Sturmian bounds for Li₂H₆¹¹⁺ as a piece of the triangular lattice

Nuclei 1–8, of charges 1, 1, 1, 1, 1, 1, 3, 3, are fixed in the xy plane at (0,1), (0,3), (1,2), (3,0), (3,2), (3,4), (4,1) and (4,3), with x in units of 0.25 and y in units of 0.25√3. An electron in ℝ³, at distances r₁, …, r₈ from them, has H = −½Δ − 1/r₁ − … − 1/r₆ − 3/r₇ − 3/r₈ in atomic units. We enclose its ground energy E.

Bounds are rounded outwards (lower ones down, upper ones up), and the ratios Mv/v up for E's lower bound and down for its upper one. Gaps and percentages of −E come from the printed bounds.

The point group C₂v makes the sites within {1,2}, {4,6} and {7,8} equivalent. The table gives the distances Rᵢⱼ, the potential of the other charges Zⱼ, and ⟨H⟩ (rounded up) in each nucleus's own 1s orbital. Distances, overlaps and matrices are shown rounded, but used unrounded.
site | to 1 | to 2 | to 3 | to 4 | to 5 | to 6 | to 7 | to 8 | Σ Zⱼ/Rᵢⱼ | 1s energy
1 | 0 | 0.866 | 0.5 | 0.866 | 0.866 | 1.5 | 1 | 1.32 | 11.4 | −8.38
3 | 0.5 | 0.5 | 0 | 1 | 0.5 | 1 | 0.866 | 0.866 | 14.9 | −9.28
4 | 0.866 | 1.5 | 1 | 0 | 0.866 | 1.73 | 0.5 | 1.32 | 12.8 | −8.47
5 | 0.866 | 0.866 | 0.5 | 0.866 | 0 | 0.866 | 0.5 | 0.5 | 18.6 | −9.86
7 | 1 | 1.32 | 0.866 | 0.5 | 0.5 | 1.32 | 0 | 0.866 | 11.1 | −15.0
Site 7 gives E ≤ −15.0, and merging all 12 units of charge gives E ≥ −72.

In the inner product of −½Δ + k²/2, k/rᵢ = Σₙ Pᵢₙ/n, where Pᵢₙ projects on the n² Sturmians of shell n about site i (hydrogen orbitals, all with exponent k). So H ≥ −k²/2 exactly when K = Σ ZᵢPᵢₙ/n is at most k (Birman–Schwinger). Past shell N, replacing 1/n by 1/(N+1) raises K and gives a lower bound on E, while replacing it by 0 gives an upper bound. As Σₙ Pᵢₙ = 1, either leaves a finite matrix.

For N = 1, K ≤ 6 + ½Σ ZᵢPᵢ₁, and that sum's nonzero eigenvalues are those of Mᵢⱼ = S(Rᵢⱼ)Zⱼ, with the overlap S(R) = (1+kR)e^(−kR). For a positive v, the top one lies between the least and greatest (Mv)ᵢ/vᵢ (Collatz–Wielandt). At k = 7.6, S(0.5) = 0.107, S(0.866) = 0.011, S(1) = 0.0043 and the rest are under 0.0005. Here are M, with its columns summed over equivalent sites, and a v:
M | 1,2 | 3 | 4,6 | 5 | 7,8 | v | Mv/v
1 | 1.011 | 0.107 | 0.011 | 0.011 | 0.014 | 1 | 1.168
3 | 0.215 | 1 | 0.009 | 0.107 | 0.063 | 1 | 1.457
4 | 0.011 | 0.004 | 1.000 | 0.011 | 0.324 | 1 | 1.673
5 | 0.021 | 0.107 | 0.021 | 1 | 0.644 | 1 | 2.438
7 | 0.005 | 0.011 | 0.108 | 0.107 | 3.032 | 2 | 3.147
So K ≤ 6 + 3.147/2 ≤ 7.6, and E ≥ −28.88.
For the upper bound, K ≥ Σ ZᵢPᵢ₁. At k = 4, S(0.5) = 0.406, S(0.866) = 0.140, S(1) = 0.092, S(1.32) = 0.032, S(1.5) = 0.017 and S(1.73) = 0.0078. Here are M, with its columns summed over equivalent sites, and a v:
M | 1,2 | 3 | 4,6 | 5 | 7,8 | v | Mv/v
1 | 1.140 | 0.406 | 0.157 | 0.140 | 0.370 | 1 | 6.255
3 | 0.812 | 1 | 0.183 | 0.406 | 0.838 | 3 | 4.222
4 | 0.157 | 0.092 | 1.008 | 0.140 | 1.313 | 3 | 4.494
5 | 0.279 | 0.406 | 0.279 | 1 | 2.436 | 6 | 4.231
7 | 0.123 | 0.140 | 0.438 | 0.406 | 3.419 | 7 | 4.032
So K reaches 4.032 ≥ 4, and E ≤ −8.

More shells, with k tuned, give these bounds in interval arithmetic. Only functions invariant under C₂v are needed, as the ground state is positive.
N | functions | tail 12/(N+1) | lower | upper | gap/(−E) | time
1 | 5 | 6 | −28.5 | −8.2 | 121% | 40 ms
2 | 18 | 4 | −19.8 | −11.8 | 48% | 30 ms
3 | 44 | 3 | −17.7 | −14.6 | 18% | 40 ms
4 | 86 | 12/5 | −17.2 | −16.0 | 7.1% | 40 ms
6 | 236 | 12/7 | −16.91 | −16.64 | 1.6% | 0.1 s
8 | 500 | 4/3 | −16.86 | −16.74 | 0.71% | 0.3 s
12 | 1498 | 12/13 | −16.833 | −16.796 | 0.22% | 3.4 s
13 | 1869 | 6/7 | −16.830 | −16.801 | 0.17% | 4.4 s
From N = 8 to 13 the gap falls like N^−2.9. The upper bound passes site 7's −15.0 by N = 4. An uncertified Ritz calculation in 398 Gaussians gives −16.819.

A cut only misprices the weight beyond it. Here, uncertified, are the N = 13 trial state's weights ⟨Pᵢₙ⟩ in percent, the Gaussians' ⟨1/rᵢ⟩ = −∂E/∂Zᵢ, and the same derivative of the N = 2 lower bound.
site | n=1 | 2 | 3 | 4 | 5 | 6 | n>6 | ⟨1/rᵢ⟩ | at N=2
1 | 1.2 | 8.1 | 24.7 | 33.5 | 18.4 | 5.2 | 8.9 | 1.03 | 1.78
3 | 8.1 | 26.9 | 37.9 | 17.8 | 3.1 | 2.3 | 3.9 | 1.51 | 1.88
4 | 4.1 | 18.3 | 30.3 | 23.0 | 12.0 | 5.2 | 7.1 | 1.25 | 1.98
5 | 40.8 | 41.4 | 12.4 | 2.8 | 1.0 | 0.4 | 1.2 | 2.51 | 2.62
7 | 33.8 | 28.3 | 22.1 | 10.2 | 2.4 | 1.1 | 2.1 | 2.22 | 3.50
So ⟨−½Δ⟩ ≈ −16.82 + 2×1.03 + 1.51 + 2×1.25 + 2.51 + 6×2.22 ≈ 5.1. Cutting only some sites from 8 shells to 2 drops the lower bound from −16.86 to −17.57 for {1,2} (4.2% of −E), −17.41 for {7,8} (3.3%), −17.35 for {4,6} (2.9%), −17.00 for {3} (0.83%) and −16.90 for {5} (0.24%).

Taking one nucleus away, with the others fixed, releases its repulsion less the rise in E:
removed | N | new E | repulsion lost | net energy released
1 | 8 | [−15.86, −15.75] | [11.398, 11.399] | [10.31, 10.46]
3 | 11 | [−15.401, −15.352] | [14.928, 14.929] | [13.450, 13.529]
4 | 8 | [−15.695, −15.598] | [12.821, 12.822] | [11.58, 11.72]
5 | 11 | [−14.483, −14.431] | [18.618, 18.619] | [16.219, 16.301]
7 | 8 | [−12.29, −12.18] | [33.391, 33.392] | [28.74, 28.89]
Losing nucleus 7 provably releases most among these.